How much frustration a ferromagnet on a five-coordinated tetragonal net survives, J = (J₁, −1, −0.5)

Spins 1/2 sit on an infinite five-coordinated tetragonal net. Its 3D cell has eight sites (A1 to A8), and A4(1,0,0) is A4 shifted by (1,0,0) cells. Each cell's 20 bonds form three symmetry classes:
class 1, J₁ > 0: A1–A4(1,0,0), A1–A7, A2–A3, A2–A6(0,0,−1), A3–A5, A4–A8(−1,0,−1), A5–A6, A7–A8 (making chains)
class 2, J₂ = −1: A1–A3(0,−1,0), A1–A3(1,−1,0), A2–A4, A2–A4(0,1,0), A5–A7, A5–A7(0,1,0), A6–A8, A6–A8(−1,0,0) (making chains)
class 3, J₃ = −0.5: A1–A2, A3–A7(−1,0,0), A4–A6(−1,−1,−1), A5–A8(−1,1,0) (making dimers)
H = Σ J Sᵢ·Sⱼ counts each bond once, with ħ = 1. Bound J₁*, the largest J₁ at which the fully polarized state is a ground state.

Bounds are rounded outwards (lower ones down, upper ones up). Gaps and percentages come from the printed bounds.

Let p₁, p₂, p₃ average the singlet projector Π = 1/4 − S·S by class. A cell's energy exceeds the polarized state's by −8J₁p₁ + 8p₂ + 2p₃. Three spins obey aΠ₁₂ + bΠ₂₃ ≥ Π₁₃/(1/a + 1/b) for a, b > 0, like conductances in series. The path A1–A3(1,−1,0)–A1(1,0,0)–A2(1,0,0)–A4(1,0,0) spans a class-1 bond. Sharing each ferromagnetic coupling among that path's symmetry copies gives 1/3 to each of its three class-2 bonds and 1/4 to its one class-3 bond. So J₁* ≥ 1/(3 × 3 + 4) = 1/13.

To test magnons of long wavelength, tilt the spins by small angles proportional to u = 0, −3, 5, −5, 8, 0, 6, 0 on A1, A2, A3, A4, A5, A6, A7, A8, growing by −1, 4 and 0 per cell along the axes. A bond's Π is then proportional to (Δu)², and by class Σ(Δu)² is 2 × 3² + 4 × 6² + 2 × 8² = 290, 2 × 1² + 4 × 2² = 18 and 2 × 2² + 2 × 3² = 26. So J₁* ≤ (18 + 0.5 × 26)/290 = 31/290 < 0.107.

This optimized state lies below the polarized one for J₁ over its entry, by interval arithmetic.
state | J₁* ≤
one magnon, with Bloch phases (0°, 1°, 0°) per cell | 0.106
A search for compact bound states of two, three or four magnons found none that beats one magnon.

Spread the coefficients of −8J₁p₁ + 8p₂ + 2p₃ over a cluster to make an operator W, perhaps with added terms whose weights cancel over equivalent places. If W ≥ 0, then summing its symmetry copies shows that no state lies below the polarized one, so J₁* ≥ J₁. Here are six of 24 clusters tried with tuned weights, each the best trade-off of bound and simplicity in its size range, except V, picked as a weaker contrast:
I, a pentagon: A1, A2, A4, A1(−1,0,0), A3(0,−1,0)
II, a square with four of its twelve neighbours: A1, A7, A5(0,−1,0), A3(0,−1,0), A7(0,−1,0), A3(1,−1,0), A2, A8(−1,0,0)
III, A1 with its five neighbours and five further sites: A1, A7, A4(1,0,0), A3(0,−1,0), A3(1,−1,0), A2, A5(0,−1,0), A7(0,−1,0), A2(1,0,0), A3(1,0,0), A1(1,0,0)
IV, A1 with its five neighbours and six further sites: A1, A7, A4(1,0,0), A3(0,−1,0), A3(1,−1,0), A2, A5(0,−1,0), A7(0,−1,0), A2(1,0,0), A3(1,0,0), A2(1,−1,0), A1(1,0,0)
V, a square with eight of its twelve neighbours: A1, A7, A5(0,−1,0), A3(0,−1,0), A7(0,−1,0), A3(1,−1,0), A2, A8(−1,0,0), A5, A1(−1,0,0), A3(1,0,0), A7(−1,−1,0)
VI, A1 with its five neighbours and eight further sites: A1, A7, A4(1,0,0), A3(0,−1,0), A3(1,−1,0), A2, A5(0,−1,0), A2(0,−1,0), A4, A7(0,−1,0), A2(1,−1,0), A2(1,0,0), A3(1,0,0), A1(1,0,0)
The table has the best J₁ at which a search by Newton's method certified each, to 0.001, with the number of free weights in brackets.
cluster | sites | equal weights | tuned weights | added pair terms | added four-site terms | gap relative to 0.106 | seconds
I | 5 | 0.076 | 0.076 (2) | 0.076 (3) | none free | 28% | 0.1
II | 8 | 0.045 | 0.076 (2) | 0.076 (3) | none free | 28% | 0.5
III | 11 | 0.039 | 0.080 (11) | 0.091 (31) | not run | 14% | 4
IV | 12 | 0.043 | 0.080 (13) | 0.091 (38) | not run | 14% | 7
V | 12 | 0.028 | 0.076 (4) | 0.076 (10) | not run | 28% | 4
VI | 14 | 0.047 | 0.080 (16) | 0.095 (57) | not run | 10% | 39

At J₁ = 0.08, number the sites of III from 1 to 11 and share out these weights evenly:
Π, class 1, total −0.64: −0.292 over 1–2; −0.305 over 1–3; 0 over 4–7; −0.043 over 9–10
Π, class 2, total 8: 0.002 over 1–4; 2.461 over 1–5; 1.416 over 2–7; 1.342 over 3–9; 1.362 over 5–11; 1.417 over 7–8
Π, class 3, total 2: 0.001 over 1–6; 0.128 over 2–10; 0.954 over 5–8; 0.917 over 9–11
Interval Cholesky factorization proves W ≥ 0.00011 outside the polarized multiplet, where it vanishes, so J₁* ≥ 0.08.

The best lower bound is the table's entry for VI with added pair terms, whose certificate isn't printed. So 0.095 ≤ J₁* ≤ 0.106. Cluster VI closes 62% of the distance from 1/13 to 0.106. No state tried beats the single magnon's 0.106, but the bounds leave room for one.